Weighted clusters for the spin-1 bilinear-biquadratic model on the doubly decorated face-centred cubic lattice, J = (1, 1), b = −1

Spins 1 sit on the infinite face-centred cubic lattice with two extra sites in a row on every bond. Its 3D cell has 13 sites (A, B1 to B12), and B11(−1,0,−1) is B11 shifted by (−1,0,−1) cells. Each cell's 18 bonds form two symmetry classes:
class 1, J₁ = 1: A–B1, A–B2, A–B3, A–B4, A–B5, A–B6, A–B7, A–B8, A–B9, A–B10, A–B11(−1,0,−1), A–B12 (making twelve-arm stars)
class 2, J₂ = 1: B1–B2(0,1,1), B3–B11, B4–B8(1,−1,0), B5–B12(0,0,1), B6–B7(0,−1,0), B9–B10(−1,0,0) (making dimers)
H = Σ J [Sᵢ·Sⱼ + b (Sᵢ·Sⱼ)²] counts each bond once, with b = −1 and ħ = 1. Bound the ground-state energy per site, e.

Bounds are rounded outwards (lower ones down, upper ones up). Unless stated otherwise, gaps and percentages come from the printed numbers.

Let c₁, c₂ be the means of ⟨S·S⟩ over each class and q₁, q₂ those of ⟨(S·S)²⟩ over each class. Then e = (12/13)c₁ + (6/13)c₂ − (12/13)q₁ − (6/13)q₂. One bond has S·S = −2, −1, 1 at total spin 0, 1, 2, with levels −6, −2, 0. Term by term, e ≥ −(18/13) × 6 > −8.3077.

Any state bounds e from above. These repeat a unit along the given cell vectors, perhaps with commuting or disjoint gates on top, so that interval arithmetic can evaluate them on the infinite lattice.
optimized unit | repeated by | e ≤
26 unentangled spins | (1,0,0) (1,−1,1) (0,1,1) | −3.7437
two 10-site and three 2-site clusters | (1,0,0) (0,1,2) (0,1,0) | −4.4218
two 10-site and three 2-site clusters joined by two 3-site and three 2-site gates | (1,0,0) (1,−1,1) (0,1,1) | −4.5765

For Anderson's cluster bound, spread one cell's total couplings, 12 for c₁, 6 for c₂, −12 for q₁ and −6 for q₂, over the matching terms in a cluster, to make an operator W. Averaged over its symmetry copies, ⟨W⟩ = 13e in the ground state, so e ≥ λ/13 for its lowest eigenvalue λ. The weights can be tuned, and other terms added with weights that cancel over equivalent places, since neither changes that average. These are six of 31 clusters tried with tuned weights, each the best trade-off of bound and simplicity in its size range, except V, picked as a weaker contrast:
I, B1 with its two neighbours and one further site: B1, B2(0,1,1), A, B2
II, B1 with its two neighbours and two further sites: B1, B2(0,1,1), A, B9, B10
III, B1 with its two neighbours and four further sites: B1, B2(0,1,1), A, A(0,1,1), B2, B9, B10
IV, B1 with its two neighbours and five further sites: B1, B2(0,1,1), A, A(0,1,1), B3, B5, B7, B8
V, a class-2 bond with its two neighbours and four further sites: B1, B2(0,1,1), A, A(0,1,1), B2, B1(0,1,1), B1(0,−1,−1), B2(0,2,2)
VI, B1 with its two neighbours and seven further sites: B1, B2(0,1,1), A, A(0,1,1), B2, B1(0,−1,−1), B3, B5, B7, B8

The table has certified lower bounds on e, with the number of free weights in brackets. The gap is from a row's best bound to the best trial state's energy, relative to 2.7303, that state's depth below the infinite-temperature energy −24/13.
cluster | sites | bonds by class | equal weights | tuned weights | added pair terms | added four-site terms | gap | seconds
I | 4 | 2+1 | −6.4131 | −6.0242 (2) | none free | none free | 53% | <0.1
II | 5 | 3+1 | −5.9818 | −5.6985 (2) | none free | none free | 41% | 0.2
III | 7 | 5+1 | −5.5785 | −5.4076 (6) | −5.3247 (12) | −5.3191 (17) | 27% | 0.6
IV | 8 | 6+1 | −5.5378 | −5.3416 (4) | −5.2712 (8) | −5.2684 (9) | 25% | 1
V | 8 | 4+3 | −5.8392 | −5.6503 (4) | −5.6503 (8) | −5.6503 (14) | 39% | 1
VI | 10 | 7+2 | −5.4505 | −5.2552 (8) | −5.1910 (18) | not run | 23% | 18
On VI, tuned weights close 22% of the gap from −5.4505 and added pair terms 7.3%. The 7 sites of III beat the 8 of V by 0.3312.

Number the sites of VI from 1 to 10. Each row's terms share its weight evenly.
for | terms | equal weight | mean in a ground state of that W | tuned weight
c₁ | 1–3 | 12/7 | −0.700 | 5.5
c₁ | 2–4 | 12/7 | −1.064 | 2.1
c₁ | 3–5 | 12/7 | −0.401 | 3.7
c₁ | 3–7, 3–8, 3–9, 3–10 | 48/7 | −1.175 | 0.7
c₂ | 1–2 | 3 | −1.691 | 6.2
c₂ | 5–6 | 3 | −1.959 | −0.2
q₁ | 1–3 | −12/7 | 1.874 | −2.4
q₁ | 2–4 | −12/7 | 2.386 | −1.4
q₁ | 3–5 | −12/7 | 1.637 | −1
q₁ | 3–7, 3–8, 3–9, 3–10 | −48/7 | 2.374 | −7.2
q₂ | 1–2 | −3 | 3.357 | −4
q₂ | 5–6 | −3 | 3.894 | −2
Equal weights let c₁ be −1.175 on 3–7 but −0.401 on the equivalent 3–5. Tuning gives these two terms the weights 0.18 and 3.7, and both means become −0.997 in a mixture of the tuned W's lowest states. For total Sᶻ = 2, 3, 4, 5, 6, W's lowest levels are −68.3174, −68.3174, −68.3174, −65.3696, −65.3249, and no other sector goes below the least of them. With these rounded weights, interval Cholesky factorization proves W ≥ −68.3174, so e ≥ −5.2552.

That optimum still tells apart operators that the lattice makes equivalent. Added terms equalize the sets (a), (b) and (c) in turn, each the best of up to four tried, using four of the ten further free weights.
set | added terms | mean just before its turn | weight
(a) | S·S on 1–7, 1–8, 1–9, 1–10 | 0.605 | −2.6
(a) | S·S on 7–8, 9–10 | 0.962 | 2.6
(b) | (S·S)² on 1–7, 1–8, 1–9, 1–10 | 1.139 | −0.5
(b) | (S·S)² on 7–8, 9–10 | 1.438 | 0.5
(c) | S·S on 1–4 | 0.733 | 0.4
(c) | S·S on 2–3 | 0.731 | −3.6
(c) | S·S on 3–6 | 0.770 | 3.2
The twelve earlier weights are now 1.6, 2.4, 4.7, 3.3, 3.6, 2.4, −3.4, −1.6, −1, −6, −5.5, −0.5. With this rounding, W ≥ −67.5218, so e ≥ −5.1940, a gain of 0.0612. With unrounded weights, the three steps bring 82%, 9% and 9% of the gain. The table's −5.1910 comes from a separate certificate, with all 18 free weights tuned to seven decimals.

The best lower bound is the table's entry for VI with added pair terms, whose certificate isn't printed. So −5.1910 ≤ e ≤ −4.5765, which is 0.8328 to 1.4473 below the unentangled state's −3.7437.
uncertified mean | optimum of cluster VI | best trial state | difference × coefficient in e
c₁ | −0.9548 | −0.5602 | 0.3642
c₂ | −1.7032 | −1.7829 | −0.0368
q₁ | 2.1565 | 1.7629 | 0.3633
q₂ | 3.3212 | 3.4868 | −0.0764
The last column adds up to 0.6143, which differs from cluster VI's gap of 0.6145 owing to rounding.

Retuning cluster IV, without added terms, at other values of b gives these bounds, beside its uncertified means:
b | e ≥ | c₁ | c₂ | q₁ | q₂
−1.75 | −8.0675 | −0.98 | −1.66 | 2.30 | 3.32
−1.5 | −7.1551 | −1.00 | −1.66 | 2.30 | 3.30
−1.25 | −6.2460 | −1.02 | −1.66 | 2.29 | 3.28
−0.75 | −4.4438 | −1.07 | −1.67 | 2.26 | 3.22
−0.5 | −3.5551 | −1.10 | −1.67 | 2.24 | 3.17
0 | −1.8229 | −1.15 | −1.65 | 2.15 | 3.03
Used as a trial state at another b, the original ground state has energy e + ((12/13)q₁ + (6/13)q₂)(b + 1), which can't be below that row's bound. Since e ≤ −4.5765, b = 0 gives (12/13)q₁ + (6/13)q₂ ≥ (−1.8229 + 4.5765)/1 ≥ 2.753 and b = −1.75 gives (12/13)q₁ + (6/13)q₂ ≤ (−8.0675 + 4.5765)/(−0.75) ≤ 4.655.